Slowest relaxation of a stirred mixture of 4 species

N particles react by
2A ⇌ A + C, k = 2 forward, 2 back
A + B ⇌ C + D, k = 2 forward, 6 back
A + C ⇌ 2B, k = 9 forward, 4 back
A + C ⇌ C + D, k = 1 forward, 2 back
A + D ⇌ B + C, k = 3 forward, 1 back
A + D ⇌ 2D, k = 1 forward, 2 back
2B ⇌ C + D, k = 2 forward, 9 back
at rates k·nn′/N, or k·n(n − 1)/N for like reactants. Bound the master equation's least nonzero decay rate Δ, over all compositions, as N → ∞.

All bounds are rounded outwards (lower ones down, upper ones up). The percentage width comes from the printed bounds.

Write dp/dt = −Hp/N. Detailed balance holds at A:B:C:D = 2:3:2:1, so H is similar to a sum of positive terms hᵢⱼ, one for each pair of particles. Two particles: H = [[4,0,−2,0,0], [0,2,0,0,−6], [−4,0,12,−8,−2], [0,0,−9,12,−9], [0,−2,−1,−4,17]] on AA,AB,AC,BB,CD; H = [[4,−1,−4], [−3,1,0], [−1,0,4]] on AD,BC,DD; and H = 0 on any other pair. So a pair term has norm at most 23.14.

Upper bounds. The fractions obey a′ = −2a² − 2ab − 8ac − 4ad + 4b² + bc + 8cd + 2d², b′ = −2ab + 18ac + 3ad − 12b² − bc + 24cd, c′ = 2a² + 2ab − 11ac + 3ad + 6b² − bc − 15cd, d′ = 2ab + ac − 2ad + 2b² + bc − 17cd − 2d². Near an equilibrium, linear observables are eigenfunctions up to an error of order 1/√N, so each nonzero eigenvalue x of the linearized dynamics is at least Δ. Among the species present, its matrix is minus the Jacobian. For absent species it is instead minus the rate matrix of one such particle in that background, which counts as lost when a reaction leaves two of them. For example, by composition A:B:C:D,
0:0:1:0 has [[12,0,0,−2], [0,1,0,0], [0,0,0,0], [−1,0,0,17]], x(x − 1)(x² − 29x + 202) = 0, so Δ ≤ 1.
2:3:2:1 has [[34,−22,5,−12], [−33,78,−57,−54], [5,−38,40,24], [−6,−18,12,42]]/8, x(64x³ − 1552x² + 9267x − 13986) = 0, so Δ ≤ 2.334.

Lower bounds. H² sums products of pair terms that coincide (≥ 0), share one particle (T) or are disjoint (R ≥ 0). If T + tR ≥ κH for n particles and some fixed t, averaging over the n-subsets of N particles gives T + tR(n − 3)/(N − 3) ≥ κH(N − 2)/(n − 2). For large N the left side is at most H², so Δ ≥ κ/(n − 2).

Lower bounds on Δ as n grows. Knabe's version uses only the n-particle gap ε and the pair term's norm, and the other columns are κ/(n − 2):
n | largest matrix | gap ε of H ≥ | Knabe (ε − 23.14)/(n − 2) | t = 0 | t = 1 | t = 100 | seconds
3 | 19 | 1.692 | none | fails (≈ −10) | fails (≈ −10) | fails (≈ −10) | 0.02
4 | 34 | 2.857 | none | fails (≈ −3.1) | fails (≈ −1.6) | 0.122 | 0.03
5 | 55 | 3.85 | none | fails (≈ −0.96) | fails (≈ −0.27) | 0.860 | 0.03
7 | 119 | 5.844 | none | fails (≈ −0.17) | 0.292 | 0.974 | 0.07
10 | 285 | 8.863 | none | 0.240 | 0.579 | 0.989 | 0.4

So 0.989 ≤ Δ ≤ 1, a width of 1.1% of the upper bound. A worst state (uncertified) at n = 10, t = 100 has mean composition ≈0:10:90:≈0%, against 0:0:100:0% for the best equilibrium above.